Ground-state conditions on ⟨ZZ⟩ for the mixed-field Ising antiferromagnet on the stacked triangular lattice, J = (1, 0.4), g = 7, h = 3

Spins 1/2 with Pauli matrices X, Y, Z sit on the infinite stacked triangular lattice (identical layers directly above each other). Its 3D cell has one site (A), and A(1,0,0) is A shifted by (1,0,0) cells. Each cell's four bonds form two symmetry classes:
class 1, J₁ = 1: A–A(1,0,0), A–A(0,1,0), A–A(1,−1,0) (in a layer, making sheets)
class 2, J₂ = 0.4: A–A(0,0,1) (between layers, making chains)
H = Σ J ZᵢZⱼ − h Σ Xᵢ − g Σ Zᵢ counts each bond once, with g = 7 and h = 3. Bound z₁, the mean of ⟨ZZ⟩ over the class-1 bonds, from both sides, for every periodic state that has the least energy per site, e.

Bounds and ranges are rounded outwards (lower ends down, upper ends up). Widths and percentages come from the printed numbers.

Let z₁, z₂ be the means of ⟨ZZ⟩ over each class, x that of ⟨X⟩ over the sites and m that of ⟨Z⟩ over the sites. Then e = 3z₁ + 0.4 z₂ − 3x − 7m. A ground state is stationary, ⟨[H, O]⟩ = 0 for any local O. It is also stable, ⟨P†[H, P]⟩ ≥ 0, as no local operator P can lower its energy (Bratteli–Kishimoto–Robinson). Both conditions are linear in the state, so they survive averaging over symmetries.

Call A site 0 and its neighbours A(1,0,0), A(−1,0,0), A(0,1,0), A(0,−1,0), A(1,−1,0), A(−1,1,0), A(0,0,1), A(0,0,−1) sites 1 to 8. Then
  [H, Z₀]/2i = 3Y₀
  [H, Y₀]/2i = 7X₀ − 3Z₀ − X₀Z₁ − X₀Z₂ − X₀Z₃ − X₀Z₄ − X₀Z₅ − X₀Z₆ − 0.4 X₀Z₇ − 0.4 X₀Z₈
For P = aZ₀ + ibY₀, stability reads a²(3x) + 2ab(3) + b²(7m + 3x − 6z₁ − 0.8 z₂) ≥ 0 for all real a and b. In particular a = ±b gives 6x + 7m − 6z₁ − 0.8 z₂ + 6 ≥ 0 and 6x + 7m − 6z₁ − 0.8 z₂ − 6 ≥ 0.
Stationarity of Y₀Z₁, with equivalent strings merged, is
  −x + 7⟨X₀Z₁⟩ + 3⟨Y₀Y₁⟩ − 3z₁ − ⟨X₀Z₁Z₂⟩ − 2⟨X₀Z₁Z₃⟩ − 2⟨X₀Z₁Z₄⟩ − 0.8 ⟨X₀Z₁Z₇⟩ = 0.

Any state bounds e from above. These repeat a unit along the given cell vectors, perhaps with commuting or disjoint gates on top, so that interval arithmetic can evaluate them on the infinite lattice.
optimized unit | repeated by | e ≤
one unentangled spin | (1,0,0) (0,1,0) (0,0,1) | −5.3933
one spin with 4 commuting gates exp(−iθSᶻSᶻ), one a bond, in local axes | (1,0,0) (0,1,0) (0,0,1) | −5.4474
one 16-site cluster | (2,−2,−1) (1,2,−1) (1,0,2) | −5.4313
one 16-site cluster joined by three 4-site gates | (2,−2,−1) (1,2,−1) (1,0,2) | −5.4452

The matrix ⟨P†Q⟩ over any list of operators is positive semidefinite in every state. A ground state averaged over symmetries keeps its energy, so entries can be equated under translations and 24 point operations, and many vanish or coincide by spin symmetries and time reversal. Optimizing over the remaining entries, or moments, is a semidefinite program, whose dual certificate is verified in interval arithmetic. The list is centred on A, with 1 included, and reach is the sum of an operator's sites' distances from the centre, in bonds. This positivity uses X, Y, Z to reach 2 (105); H's own bond strings to reach 2 (14); other Pauli strings on bonds to reach 2 (112). Stability uses X, Y, Z to reach 1 (27); bond strings to reach 1 (72). The equations come from those short products O of two listed operators whose commutator needs no new moment. Each row minimizes and maximizes z₁, and also e where no trial energy is assumed.
row | constraints | moments | equations | z₁ | width, of the possible 2 | e | seconds for z₁
1 | positivity, and e at most the unentangled state's | 479 | 0 | 0.206 to 0.503 | 15% | ≥ −5.4537 | 3
2 | positivity, and e at most the best trial state's | 479 | 0 | 0.306 to 0.402 | 4.8% | ≥ −5.4537 | 3
3 | positivity and stationarity, with no trial state | 479 | 17 | −0.331 to 0.954 | 64% | −5.4537 to 10.7243 | 2
4 | row 3, and stability for P on one site | 479 | 17 | 0.315 to 0.368 | 2.7% | −5.4537 to −5.3860 | 3
5 | row 3, and stability for sums of one-site operators | 479 | 17 | 0.348 to 0.361 | 0.65% | −5.4537 to −5.4447 | 3
6 | row 5, with bond strings in those sums | 709 | 54 | 0.352 to 0.360 | 0.40% | −5.4537 to −5.4503 | 5
7 | row 6 without stationarity | 709 | 0 | 0.346 to 0.361 | 0.75% | −5.4537 to −5.4494 | 5
8 | row 6, and e at most the best trial state's | 709 | 54 | 0.352 to 0.360 | 0.40% | ≥ −5.4537 | 5
9 | row 8 with longer lists | 2366 | 235 | 0.354 to 0.359 | 0.25% | ≥ −5.4533 | 35

A row inherits any bound of a row whose constraints it includes, where that is tighter than its own solve gave. Row 9 takes H's own bond strings to reach 4 (82) for positivity and X, Y, Z to reach 2 (105) for stability. The trial energy alone (row 2) leaves a window of 0.096, stability and stationarity alone (row 6) leave 0.008, and together (row 8) they leave 0.008. With no wavefunction at all, the conditions prove e ≤ −5.4503, which beats every trial state here.

The rows' certificates aren't printed. Row 9 gives the best lower bound on e, and row 6 the best upper one. So −5.4533 ≤ e ≤ −5.4503, which is 0.0570 to 0.0600 below the unentangled state's −5.3933. Diagonalizing 16 sites with periods (2,−2,−1) (1,2,−1) (1,0,2) gives an uncertified −5.4519.
The result is 0.354 ≤ z₁ ≤ 0.359, from row 9. The unentangled state has 0.424, which is ruled out, and the best trial state has 0.366, which is ruled out. Row 8 also bounds other symmetry-averaged means:
mean | proved range
z₂ | 0.366 to 0.379
x | 0.759 to 0.762
m | 0.625 to 0.629
ZZ on A–A(1,0,1) (2 steps apart) | 0.392 to 0.401
ZZ on A–A(1,1,0) (2 steps apart) | 0.396 to 0.408
ZZ on A–A(1,1,1) (3 steps apart) | 0.370 to 0.408

At other fields, row 6 needs no trial state to give:
h | z₁ | e | width of e's range, relative to its lower end
1 | 0.534 to 0.582 | −4.0719 to −4.0636 | 0.20%
2 | 0.429 to 0.447 | −4.7227 to −4.7173 | 0.11%
4 | 0.293 to 0.297 | −6.2367 to −6.2344 | 0.037%
5 | 0.247 to 0.250 | −7.0565 to −7.0550 | 0.021%
7 | 0.182 to 0.184 | −8.7728 to −8.7720 | 0.0091%